Choosing moments to bound the energy of the anion of 2-pyrone in the Hubbard model

The neutral parent is C₅H₄O₂, with the SMILES O=C1C=CC=CO1. Its seven heavy atoms, numbered in that order, have one π orbital each, and the seven bonds are 1–2–…–7 and 2–7. The Hamiltonian is H = −t Σ hᵢⱼ + Σ εᵢnᵢ + U Σ nᵢ↑nᵢ↓, where hᵢⱼ = Σσ (c†ᵢσ cⱼσ + h.c.) hops along a bond. Here t = 1 and U = 4, so energies are in units of t. The site energy εᵢ is −1 on oxygen 1, −4 on oxygen 7, and 0 elsewhere.

E₀ is the lowest energy of this finite lattice model with nine π electrons. Which of 12 families of constraints raise a lower bound on it most?

Bounds are rounded outwards (lower ones down, upper ones up), and in the table of candidates, shares between 1.5% and 2% are rounded down. Unless stated otherwise, gaps and percentages come from the printed numbers.

The Hückel levels are −4.489, −1.800, −1.492, −0.674, 0.468, 1.138 and 1.849, so nine free electrons leave an open shell, with one in the orbital at 0.468, at a total of −16.44. With the interaction, the best determinant found gives E₀ ≤ −4.98645, and a Lanczos vector of spin 1/2 over 735 determinants gives E₀ ≤ −5.67210. Their difference, 0.68565, serves as the correlation energy.

A ground state chosen with total Sᶻ = ½ makes the matrix ⟨A†B⟩ positive semidefinite for A, B in any list of operators, and has ⟨A†(Σnᵢ − 9)⟩ = ⟨A†(Sᶻ − ½)⟩ = 0, so the least ⟨H⟩ under these conditions is a lower bound. The first list has 1, cᵢσ, nᵢ, nᵢ↑nᵢ↓, cᵢ↑cᵢ↓, the spins Sᵢ and their adjoints. There are 294 unknown moments, and the bound is −8.42522. No state has the optimal moments found. They make atom 2 empty, single and double with probabilities p₀ = 0.000, p₁ = 1.000 and p₂ = 0.000, for which Cauchy–Schwarz limits √(⟨h₁₂⟩² + ⟨h₂₃⟩² + ⟨h₂₇⟩²) to √(8p₁)(√p₀ + √p₂) = 0.00, yet they have √(0.994² + 1.377² + 0.391²) = 1.74.

At atom 2 the equations of motion are
  [c₂↑, H] = −c₁↑ − c₃↑ − c₇↑ + 4n₂↓c₂↑,
  [n₂↓c₂↑, H] = 4n₂↓c₂↑ − (n₂↓c₁↑ − S⁻₂c₁↓ + c†₁↓c₂↑c₂↓) − (n₂↓c₃↑ − S⁻₂c₃↓ + c†₃↓c₂↑c₂↓) − (n₂↓c₇↑ − S⁻₂c₇↓ + c†₇↓c₂↑c₂↓).
They suggest some of these 12 candidates, each taken together with adjoints, spin-rotated images and i ↔ j:
- Hubbard operators: nᵢ↓cᵢ↑ on the 7 atoms
- spin-flip hops: c†ᵢ↑cⱼ↓ on the 7 bonds
- singlet pairs: cᵢ↑cⱼ↓ − cᵢ↓cⱼ↑ on the 7 bonds
- spin-dressed electrons: Sᶻᵢcⱼ↑ + S⁻ᵢcⱼ↓ on the 7 bonds
- charge-dressed electrons: nᵢcⱼ↑ on the 7 bonds
- pair-dressed holes: c†ⱼ↓cᵢ↑cᵢ↓ on the 7 bonds
- spin-3/2 operators: S⁺ᵢcⱼ↓ on the 7 bonds
- electron triples: cᵢ↑cᵢ↓cⱼ↑ on the 7 bonds
- distant spin dressings: Sᶻᵢcₖ↑ + S⁻ᵢcₖ↓ on the 8 pairs i, k two bonds apart
- distant pair dressings: c†ₖ↓cᵢ↑cᵢ↓ on the 8 pairs i, k two bonds apart
- two-site density matrices: ρ ⪰ 0 on the 7 bonds
- three-site density matrices: ρ ⪰ 0 on the 8 connected triples

Each round tries every candidate left. The table gives the share of the remaining gap that it closes, and the best is kept. A row ends when its family is kept. We stop after four rounds. Figures for sets whose bounds aren't printed use unrounded values.

candidate | round 1 | round 2 | round 3 | round 4
Hubbard operators | 79% | 52%
spin-flip hops | 11% | 14% | 1% | <0.1%
singlet pairs | 41% | 8% | 6% | 0.2%
spin-dressed electrons | 0.1% | 48% | 50%
charge-dressed electrons | 41% | 21% | 23% | 19%
pair-dressed holes | 50% | 26% | 23% | 19%
spin-3/2 operators | 0.1% | 14% | 10% | 13%
electron triples | 0% | 11% | 4% | 0.1%
distant spin dressings | <0.1% | 3% | 23% | 23%
distant pair dressings | 5% | 1.7% | 8% | 11%
two-site density matrices | 52% | 0% | 0% | 0%
three-site density matrices | 85%

round | added | moments | largest block | seconds for the kept set | E₀ ≥ | gap/correlation energy
1 | three-site density matrices | 1704 | 20 | 6.8 | −6.09212 | 61%
2 | Hubbard operators | 1740 | 20 | 7.0 | −5.87385 | 29%
3 | spin-dressed electrons | 1996 | 28 | 9.9 | −5.77299 | 15%
4 | distant spin dressings | 2787 | 44 | 21 | −5.75024 | 11%

The spin-dressed electrons work together with the three-site density matrices: they raise the bound by 0.002 in round 1, but by 0.202 in round 2. Once the three-site density matrices are in, the gain from Hubbard operators falls from 2.174 to 0.21827. Leaving one family out of the final set multiplies its gap by 1.86 (three-site density matrices), 2.4 (Hubbard operators), 2.00 (spin-dressed electrons) and 1.29 (distant spin dressings).

Here are some uncertified moments of the optima found, beside the trial state's.

moment | round 1 | round 2 | round 4 | trial state
⟨n₁⟩ | 1.535 | 1.543 | 1.502 | 1.512
⟨n₂⟩ | 1.130 | 1.128 | 1.112 | 1.100
⟨n₃⟩ | 1.161 | 1.164 | 1.185 | 1.198
⟨n₄⟩ | 1.122 | 1.120 | 1.131 | 1.129
⟨n₅⟩ | 1.086 | 1.083 | 1.089 | 1.081
⟨n₆⟩ | 1.102 | 1.077 | 1.084 | 1.075
⟨n₇⟩ | 1.864 | 1.884 | 1.897 | 1.904
⟨n₁↑n₁↓⟩ | 0.544 | 0.552 | 0.513 | 0.525
⟨n₂↑n₂↓⟩ | 0.215 | 0.214 | 0.211 | 0.208
⟨n₃↑n₃↓⟩ | 0.225 | 0.228 | 0.247 | 0.262
⟨n₄↑n₄↓⟩ | 0.192 | 0.192 | 0.196 | 0.197
⟨n₅↑n₅↓⟩ | 0.165 | 0.162 | 0.168 | 0.164
⟨n₆↑n₆↓⟩ | 0.149 | 0.129 | 0.137 | 0.130
⟨n₇↑n₇↓⟩ | 0.865 | 0.885 | 0.898 | 0.904
⟨h₁₂⟩ | 1.077 | 1.072 | 1.119 | 1.144
⟨h₂₃⟩ | 1.150 | 1.097 | 1.105 | 1.129
⟨h₂₇⟩ | 0.522 | 0.452 | 0.412 | 0.399
⟨h₃₄⟩ | 1.061 | 1.021 | 0.965 | 0.922
⟨h₄₅⟩ | 1.080 | 1.025 | 0.999 | 0.982
⟨h₅₆⟩ | 1.074 | 1.075 | 1.093 | 1.111
⟨h₆₇⟩ | 0.552 | 0.498 | 0.448 | 0.422
⟨S₁·S₂⟩ | −0.170 | −0.161 | −0.199 | −0.210
⟨S₂·S₃⟩ | −0.282 | −0.232 | −0.246 | −0.254
⟨S₂·S₇⟩ | −0.022 | −0.014 | −0.014 | −0.012
⟨S₃·S₄⟩ | −0.252 | −0.221 | −0.194 | −0.169
⟨S₄·S₅⟩ | −0.298 | −0.278 | −0.264 | −0.260
⟨S₅·S₆⟩ | −0.343 | −0.355 | −0.357 | −0.375

With the multipliers checked in interval arithmetic, the families kept give −5.75024 ≤ E₀ ≤ −5.67210.